Mean-field theory and entanglement in a compass model in a field on two triangles that share a side

Each site has a spin ½ with Pauli matrices X, Y, Z, and a string is a product of these. Is the lowest energy of a product of single-site states also a lower bound on the lowest eigenvalue E₀?
  (a) H = −Y₁Y₂ − X₁X₃ − Z₂Z₃ − X₂X₄ − Y₃Y₄ − 2Y₁ − 2Y₂ − 2Y₃ − 2Y₄
  (b) H = −3Z₁Z₂ − 3Y₁Y₃ − 3X₂X₃ − 3Y₂Y₄ − 3Z₃Z₄ − Z₁ − Z₂ − Z₃ − Z₄

Bounds are rounded outwards (lower ones down, upper ones up). Percentages come from the rounded numbers as printed.

(a) Such a product, with Bloch vectors (xᵢ, yᵢ, zᵢ), has the energy E = −y₁y₂ − x₁x₃ − z₂z₃ − x₂x₄ − y₃y₄ − 2y₁ − 2y₂ − 2y₃ − 2y₄. Each vector has length at most 1, so with one Lagrange multiplier for each site,
  L = 3(x₁² + y₁²) + 3(x₂² + y₂² + z₂²) + 3(x₃² + y₃² + z₃²) + 3(x₄² + y₄²) ≤ 12,
and completing the squares gives
  2E + L + 8 = (1/3)(3x₁ − x₃)² + (8/3)x₃² + (1/3)(3x₂ − x₄)² + (8/3)x₄² + (1/3)(3z₂ − z₃)² + (8/3)z₃² + (1/3)(3y₁ − y₂ − 2)² + (8/3)(y₂ − 1)² + (1/3)(3y₃ − y₄ − 2)² + (8/3)(y₄ − 1)².
So every product of single-site states, and every mixture of them, has E ≥ −(12 + 8)/2 = −10.

Now allow entanglement, and take these blocks side by side (unnormalized, with Z = 1 on ↑):
  −5i|↑↑⟩ + 6|↑↓⟩ + 6|↓↑⟩ + 5i|↓↓⟩ on sites 1 and 3, with ⟨Y₁⟩ = ⟨Y₃⟩ = 60/61, ⟨Z₃⟩ = 0, ⟨X₁X₃⟩ = 11/61
  −5i|↑↑⟩ + 6|↑↓⟩ + 6|↓↑⟩ + 5i|↓↓⟩ on sites 2 and 4, with ⟨Y₂⟩ = ⟨Y₄⟩ = 60/61, ⟨Z₂⟩ = 0, ⟨X₂X₄⟩ = 11/61
A term's mean is the product of its parts' means in the blocks. This gives ⟨H⟩ = −(60/61)·(60/61) − 11/61 − 11/61 − (60/61)·(60/61) − 2·(60/61) − 2·(60/61) − 2·(60/61) − 2·(60/61) ≤ −10.1644. That is 1.6% deeper than the bound on products. So mean-field theory gives no lower bound, and every ground state is entangled.

On any set of mutually anticommuting strings P, Σ⟨P⟩² ≤ 1, because the operator Σ⟨P⟩P has the mean Σ⟨P⟩² and squares to that same number. These inequalities can be added with weights. The weighted sets
  2 × {X₁X₃, Y₁}
  1 × {Y₁Y₂, X₁X₃, Z₂Z₃}
  2 × {X₁X₃, Z₂Z₃, Y₃}
  2 × {Z₂Z₃, X₂X₄, Y₂}
  2 × {X₂X₄, Y₄}
  1 × {Z₂Z₃, X₂X₄, Y₃Y₄}
add up to ⟨Y₁Y₂⟩² + 5⟨X₁X₃⟩² + 6⟨Z₂Z₃⟩² + 5⟨X₂X₄⟩² + ⟨Y₃Y₄⟩² + 2⟨Y₁⟩² + 2⟨Y₂⟩² + 2⟨Y₃⟩² + 2⟨Y₄⟩² ≤ 10. By Cauchy–Schwarz, with each squared coupling divided by its coefficient in that sum,
  ⟨H⟩² ≤ 10·(1 + 1/5 + 1/6 + 1/5 + 1 + 4/2 + 4/2 + 4/2 + 4/2) = 317/3,
so all states have ⟨H⟩ ≥ −10.2795.

Hence −10.2795 ≤ E₀ ≤ −10.1644, a gap of 1.1% of the trial energy's depth below the spectrum's mean (at 0). Numerically (uncertified) E₀ ≈ −10.2466, so the upper bound has 71% of the slack.

(b) Here E = −3z₁z₂ − 3y₁y₃ − 3x₂x₃ − 3y₂y₄ − 3z₃z₄ − z₁ − z₂ − z₃ − z₄. With
  L = 4(y₁² + z₁²) + 4(x₂² + y₂² + z₂²) + 4(x₃² + y₃² + z₃²) + 4(y₄² + z₄²) ≤ 16,
we have
  2E + L + 4 = (1/4)(4x₂ − 3x₃)² + (7/4)x₃² + (1/4)(4y₁ − 3y₃)² + (7/4)y₃² + (1/4)(4y₂ − 3y₄)² + (7/4)y₄² + (1/4)(4z₁ − 3z₂ − 1)² + (7/4)(z₂ − 1)² + (1/4)(4z₃ − 3z₄ − 1)² + (7/4)(z₄ − 1)².
So every product of single-site states has E ≥ −(16 + 4)/2 = −10.

Now allow entanglement, and start from the state with Z₁ = Z₂ = Z₃ = Z₄ = 1. With c = cos θ and s = sin θ, U = exp(iθG/2) has U†PU = cP + i·sPG if P anticommutes with G. Apply U in turn for
  G = X₂Y₄, c₁ = 12/13, s₁ = 5/13
  G = X₁Y₃, c₂ = 12/13, s₂ = 5/13
  G = X₂Y₃, c₃ = 24/25, s₃ = −7/25
Only products of the fixed strings have nonzero means in the starting state, so ⟨Z₁Z₂⟩ = ⟨Z₃Z₄⟩ = c₁c₂c₃ = 3456/4225, ⟨Y₁Y₃⟩ = s₂ = 5/13, ⟨X₂X₃⟩ = −c₂s₃ = 84/325, ⟨Y₂Y₄⟩ = s₁c₃ = 24/65, ⟨Z₁⟩ = c₂ = 12/13, ⟨Z₂⟩ = c₁c₃ = 288/325, ⟨Z₃⟩ = c₂c₃ = 288/325, ⟨Z₄⟩ = c₁ = 12/13. This gives ⟨H⟩ = −3·(3456/4225) − 3·(5/13) − 3·(84/325) − 3·(24/65) − 3·(3456/4225) − 12/13 − 288/325 − 288/325 − 12/13 = −9771/845 ≤ −11.5633. That is 16% deeper than the bound on products, so the ground state is entangled.

The weighted sets
  3 × {Z₁Z₂, Y₁Y₃, X₂X₃}
  1 × {Y₁Y₃, Z₁}
  1 × {Y₁Y₃, X₂X₃, Z₃}
  1 × {X₂X₃, Y₂Y₄, Z₂}
  3 × {X₂X₃, Y₂Y₄, Z₃Z₄}
  1 × {Y₂Y₄, Z₄}
add up to 3⟨Z₁Z₂⟩² + 5⟨Y₁Y₃⟩² + 8⟨X₂X₃⟩² + 5⟨Y₂Y₄⟩² + 3⟨Z₃Z₄⟩² + ⟨Z₁⟩² + ⟨Z₂⟩² + ⟨Z₃⟩² + ⟨Z₄⟩² ≤ 10. By Cauchy–Schwarz,
  ⟨H⟩² ≤ 10·(9/3 + 9/5 + 9/8 + 9/5 + 9/3 + 1 + 1 + 1 + 1) = 589/4,
so all states have ⟨H⟩ ≥ −√589/2 ≥ −12.1347.

Hence −12.1347 ≤ E₀ ≤ −11.5633, a gap of 4.9% of the trial energy's depth below the spectrum's mean (at 0). Numerically E₀ ≈ −11.6570, so the lower bound has 84% of the slack.